Ising square pyramid of five spins with a uniform cavity mode

With Pauli matrices X, Y, Z, and no cut-off on the quanta, whose energy is the unit,
H = h + a†a + gV(a + a†), g = 0.3,
h = 0.25(X₁ + X₂ + X₃ + X₄ + X₅) + 0.5(Z₁Z₂ + Z₁Z₃ + Z₁Z₄ + Z₁Z₅ + Z₂Z₃ + Z₂Z₅ + Z₃Z₄ + Z₄Z₅),
V = Z₁ + Z₂ + Z₃ + Z₄ + Z₅.
Enclose the lowest energy E.

Bounds are rounded outwards (lower ones down, upper ones up). Gaps come from the printed numbers.

h has the lowest level −2.4216. With |A|² = A†A, dropping |a + gV|² leaves h − 0.09V² ≥ −2.535, where
V² = 5 + 2(Z₁Z₂ + Z₁Z₃ + Z₁Z₄ + Z₁Z₅ + Z₂Z₃ + Z₂Z₄ + Z₂Z₅ + Z₃Z₄ + Z₃Z₅ + Z₄Z₅).
The bound ignores the commutators
C = [h, V] = −0.5i(Y₁ + Y₂ + Y₃ + Y₄ + Y₅),
D = [V, C] = −X₁ − X₂ − X₃ − X₄ − X₅,
C†C = 1.25 + 0.5(Y₁Y₂ + Y₁Y₃ + Y₁Y₄ + Y₁Y₅ + Y₂Y₃ + Y₂Y₄ + Y₂Y₅ + Y₃Y₄ + Y₃Y₅ + Y₄Y₅).

Eigenstates have ⟨[H, Va]⟩ = ⟨(C − V)a − gV²⟩ = 0. Adding cg times this and its adjoint turns the square into |a + g(1 − c)V − gcC|², and leaves h − g²[(1 + c²)V² − c(1 − c)D + c²C†C]. Its lowest level, a lower bound on E for any c, is at least −2.511 at c = 0.15, −2.508 at 0.2, −2.508 at 0.25, −2.510 at 0.3 and −2.521 at 0.4 (near the best of eleven values tried, 10 ms in all). For c = 0.25 the operator is
h − 0.095625V² + 0.016875D − 0.005625C†C = −0.48515625 + 0.233125(X₁ + X₂ + X₃ + X₄ + X₅) − 0.0028125(Y₁Y₂ + Y₁Y₃ + Y₁Y₄ + Y₁Y₅ + Y₂Y₃ + Y₂Y₄ + Y₂Y₅ + Y₃Y₄ + Y₃Y₅ + Y₄Y₅) + 0.30875(Z₁Z₂ + Z₁Z₃ + Z₁Z₄ + Z₁Z₅ + Z₂Z₃ + Z₂Z₅ + Z₃Z₄ + Z₄Z₅) − 0.19125(Z₂Z₄ + Z₃Z₅).

The adiabatic bound works with the coordinate q = (a + a†)/2 instead. The zero-point energy of an oscillator of frequency κ gives a†a ≥ (1 − κ²)q² − (1 − κ)/2, and what is left can be minimized at each q. The lowest level of h + 0.6qV is concave in q, so it lies above its chords, and its slope is at most 3 in size. At q = 0, ±0.25, …, ±1.75 it is at least −2.422, −2.457, −2.545, −2.663, −2.801, −2.953, −3.134, −3.431. With κ = 0.65 the worst piece is −2.422 − 0.14q + 0.5775q² − 0.175, at q ≈ 0.121, so E ≥ −2.606. A finer and wider grid gives −2.561 at κ = 0.75, and a coherent state at q = 0 gives E ≤ −2.421.

Ritz gives −2.4775 with 1 quantum, −2.48138 with 2 and −2.4816875 with 4. From below, E ≥ x if every 32×32 pivot Fₙ = h + n − x − (n + 1)g²VFₙ₊₁⁻¹V is positive, where a completed square shows Fₙ ≥ n/2 for large n. With that and Ritz at 20 quanta, E is in [−2.4816899, −2.4816898] (60 ms). Relative to the shift from h's level (≈ 0.0601) the gaps are 89% (square), 44% (commutator) and 132% (adiabatic).

uncertified means | h | V² | D | C†C
lowest level at c = 0 | −2.41 | 1.34 | 2.65 | 1.66
at c = 0.25 | −2.42 | 1.29 | 2.55 | 1.64
Ritz state, with ⟨a†a⟩ ≈ 0.038 | −2.39 | 1.25 | 2.38 | 1.72

As g varies, with the lower bounds on the left:
g | square | commutator (c) | adiabatic (κ) | E | coherent state
0.075 | −2.429 | −2.427 (0.25) | −2.432 (0.98) | [−2.426, −2.425] | −2.421
0.15 | −2.449 | −2.443 (0.25) | −2.458 (0.93) | [−2.437, −2.436] | −2.421
0.225 | −2.484 | −2.469 (0.25) | −2.502 (0.85) | [−2.455, −2.454] | −2.421
0.3 | −2.535 | −2.508 (0.25) | −2.561 (0.75) | [−2.482, −2.481] | −2.421
0.45 | −2.721 | −2.644 (0.25) | −2.756 (0.4) | [−2.571, −2.570] | −2.433
0.6 | −5.128 | −5.125 (0.02) | −5.577 (0.05) | [−5.087, −5.086] | −5.078